The best shape of cluster for the spinless t–V model on the square lattice at n = 1/6

Spinless fermions move on an infinite two-dimensional lattice. The bond vectors, in the lattice basis, are (1,0), (0,1). Each site has four bonds.

  H = Σ_bonds [−t T_ij + V n_i n_j],

with T_ij = c†_i c_j + h.c. and n_i = c†_i c_i. Here t = 1 and V = 2. There are n = 1/6 fermions per site, and e is the ground-state energy per site.

Which of these clusters of nine sites gives the highest lower bound on e? Sites are named by position, so 10 is the site at (1,0).
  (a) 03 11 12 13 14 20 21 23 31
  (b) 02 03 10 11 12 20 22 31 32
  (c) 01 02 03 12 20 21 22 23 32
  (d) 01 02 10 12 20 21 22 23 32
  (e) 01 02 03 10 11 12 13 21 31
  (f) 01 02 03 11 12 20 21 22 31
  (g) 00 01 02 03 10 11 12 21 22
  (h) 01 02 03 10 11 12 13 21 22
  (i) 00 01 02 10 11 12 20 21 22

Bounds are rounded outwards (lower ones down, upper ones up). Gaps come from the printed numbers.

Averaging a ground state over the lattice's symmetries keeps its energy and gives equivalent terms equal means. So if a cluster operator h has the same total coefficient, for each type of term, as one cell of H − μ Σ n_i, then e − (1/6)μ = ⟨h⟩, which is at least the lowest level λ of h over all sectors of particle number. Each bound has its own best μ, and a cluster's means refer to a mixture of the lowest states of h with the right density. A cell has two bonds, so with the sites numbered as listed, equal weights are:
cluster | bonds | shape | weight of a bond | of a site
(a) | 14 23 27 34 45 48 67 79 | tree | 1/4 | 1/9
(b) | 12 15 34 36 45 57 79 89 | tree | 1/4 | 1/9
(c) | 12 23 24 47 56 67 78 79 | tree | 1/4 | 1/9
(d) | 12 24 35 47 56 67 78 79 | tree | 1/4 | 1/9
(e) | 12 15 23 26 37 45 56 58 67 89 | two 4-rings, three dangling sites | 1/5 | 1/9
(f) | 12 14 23 25 45 47 58 67 78 79 | two 4-rings, three dangling sites | 1/5 | 1/9
(g) | 12 15 23 26 34 37 56 67 68 79 89 | three 4-rings, one dangling site | 2/11 | 1/9
(h) | 12 15 23 26 37 45 56 58 67 69 89 | three 4-rings, one dangling site | 2/11 | 1/9
(i) | 12 14 23 25 36 45 47 56 58 69 78 89 | four 4-rings | 1/6 | 1/9

Upper bounds come from trial states. Uncorrelated sites, filled at random, have energy 1/9. A Hartree–Fock state with about equal densities on all sites gives e ≤ −0.4599. Separate strips holding 11/12 of the bonds, in matrix-product states of bond dimension 50, give e ≤ −0.4411. A gap is the distance from a lower bound to −0.4599, relative to the energy 1/9 + 0.4599 ≈ 0.5710 gained over the uncorrelated sites.

Each bound is at its best μ. N lists the particle numbers in one optimal mixture, with uncertified probabilities.
cluster | equal weights | optimized weights | gap | N | seconds
(a) | −0.7413 | −0.6248 | 29% | 1 (0.50), 2 (0.50) | 0.2
(b) | −0.6735 | −0.6206 | 28% | 1 (0.63), 2 (0.24), 3 (0.13) | 0.2
(c) | −0.7298 | −0.6122 | 27% | 1 (0.51), 2 (0.48), 4 (0.01) | 0.3
(d) | −0.7012 | −0.6136 | 27% | 1 (0.55), 2 (0.42), 4 (0.03) | 0.2
(e) | −0.6492 | −0.5956 | 24% | 1 (0.50), 2 (0.50) | 0.3
(f) | −0.6592 | −0.5972 | 24% | 1 (0.50), 2 (0.50) | 0.3
(g) | −0.5983 | −0.5695 | 19% | 1 (0.50), 2 (0.50) | 0.2
(h) | −0.6132 | −0.5658 | 19% | 1 (0.50), 2 (0.50) | 0.2
(i) | −0.5671 | −0.5578 | 17% | 1 (0.50), 2 (0.50) | <0.1

Cluster (i) is best either way. Here a cluster with more bonds always gives the better optimized bound. Reweighting helps (c) most, by 0.1176.

The weights of (a), at μ = −3.04, round to
  h = −0.29(T_14 + T_45 + T_48)/3 − 0.51 T_23 − 0.42 T_27 − 0.54 T_34 − 0.24(T_67 + T_79)/2 + 1.9(n_1 n_4 + n_4 n_5 + n_4 n_8)/3 + 0.57 n_2 n_3 + 0.47 n_2 n_7 + 0.35 n_3 n_4 + 0.71(n_6 n_7 + n_7 n_9)/2 + 0.04(n_1 + n_5 + n_8)/3 + 0.77 n_2 + 0.87 n_3 + 0.67 n_4 + 0.15(n_6 + n_9)/2 + 0.54 n_7.
With 0, 1, 2, … fermions the lowest levels are about 0.00, −0.118, −0.118, −0.05, −0.03, 0.11, 0.32, 1.60, 3.86, 7.04. The proved minimum gives e ≥ −0.1183 − 3.04 × 1/6 ≥ −0.6250. A separate certificate, not shown, has less rounded coefficients, and its own minimum over all particle numbers gives −0.6248.

The weights of (h), at μ = −1.76, round to
  h = −0.14 T_12 − 0.2 T_15 − 0.13 T_23 − 0.21 T_26 − 0.05 T_37 − 0.21 T_45 − 0.35 T_56 − 0.15 T_58 − 0.26 T_67 − 0.22 T_69 − 0.08 T_89 + 0.23 n_1 n_2 + 0.36 n_1 n_5 + 0.23 n_2 n_3 + 0.55 n_2 n_6 + 0.14 n_3 n_7 + 0.41 n_4 n_5 + 0.66 n_5 n_6 + 0.41 n_5 n_8 + 0.46 n_6 n_7 + 0.42 n_6 n_9 + 0.13 n_8 n_9 + 0.06 n_1 + 0.22 n_2 + 0.09 n_3 + 0.06 n_4 + 0.52 n_5 + 0.61 n_6 + 0.09 n_7 + 0.06 n_8 + 0.05 n_9.
The levels are about 0.00, −0.272, −0.274, −0.255, −0.16, 0.07, 0.38, 1.14, 2.77, 5.76. The proved minimum gives e ≥ −0.2745 − 1.76 × 1/6 ≥ −0.5679. A separate certificate with less rounded coefficients gives −0.5658.

For (i), at μ = −1.8, h is the sum over rows of the coefficient times the average of the operators.
operators | equal share | mean at equal shares (uncertified) | optimized coefficient, rounded
T_ij, total −2:
  T_12, T_14, T_23, T_36, T_47, T_69, T_78, T_89 | 2/3 | 0.27 | −1.15
  T_25, T_45, T_56, T_58 | 1/3 | 0.33 | −0.85
n_i n_j, total 4:
  n_1 n_2, n_1 n_4, n_2 n_3, n_3 n_6, n_4 n_7, n_6 n_9, n_7 n_8, n_8 n_9 | 2/3 | 0.002 | 1.57
  n_2 n_5, n_4 n_5, n_5 n_6, n_5 n_8 | 1/3 | 0.01 | 2.43
n_i, total 1.8:
  n_1, n_3, n_7, n_9 | 4/9 | 0.14 | 0.48
  n_2, n_4, n_6, n_8 | 4/9 | 0.19 | 0.89
  n_5 | 1/9 | 0.21 | 0.43
The levels are about 0.00, −0.258, −0.257, −0.227, −0.004, 0.41, 1.22, 2.03, 2.83, 5.80. The proved minimum gives e ≥ −0.2584 − 1.8 × 1/6 = −0.5584. A separate certificate with less rounded coefficients gives −0.5578. Equal weights let ⟨n_5⟩ exceed ⟨n_1⟩ by 0.07, and the optimum brings both to about 0.17.

The gap 0.0979 of (i) splits among the terms of H by the difference of their uncertified means:
term | coefficient per site | mean in the bound | in the best trial state | part of the gap
T_ij | −2 | 0.2853 | 0.2534 | 0.064
n_i n_j | 4 | 0.0032 | 0.0117 | 0.034

Two shapes can share H, each adding its own λ. Pairing (i) with (a), (b), (c), (d), (e), (f), (g) or (h) gains nothing at this precision.

Result: −0.5578 ≤ e ≤ −0.4599, a gap of 17%. The lower bound comes from the separate certificate for cluster (i).

With V set to zero, the optimized bounds become (a) −0.6324, (b) −0.6281, (c) −0.6222, (d) −0.6224, (e) −0.6090, (f) −0.6104, (g) −0.5865, (h) −0.5845 and (i) −0.5760, so the lead is unchanged.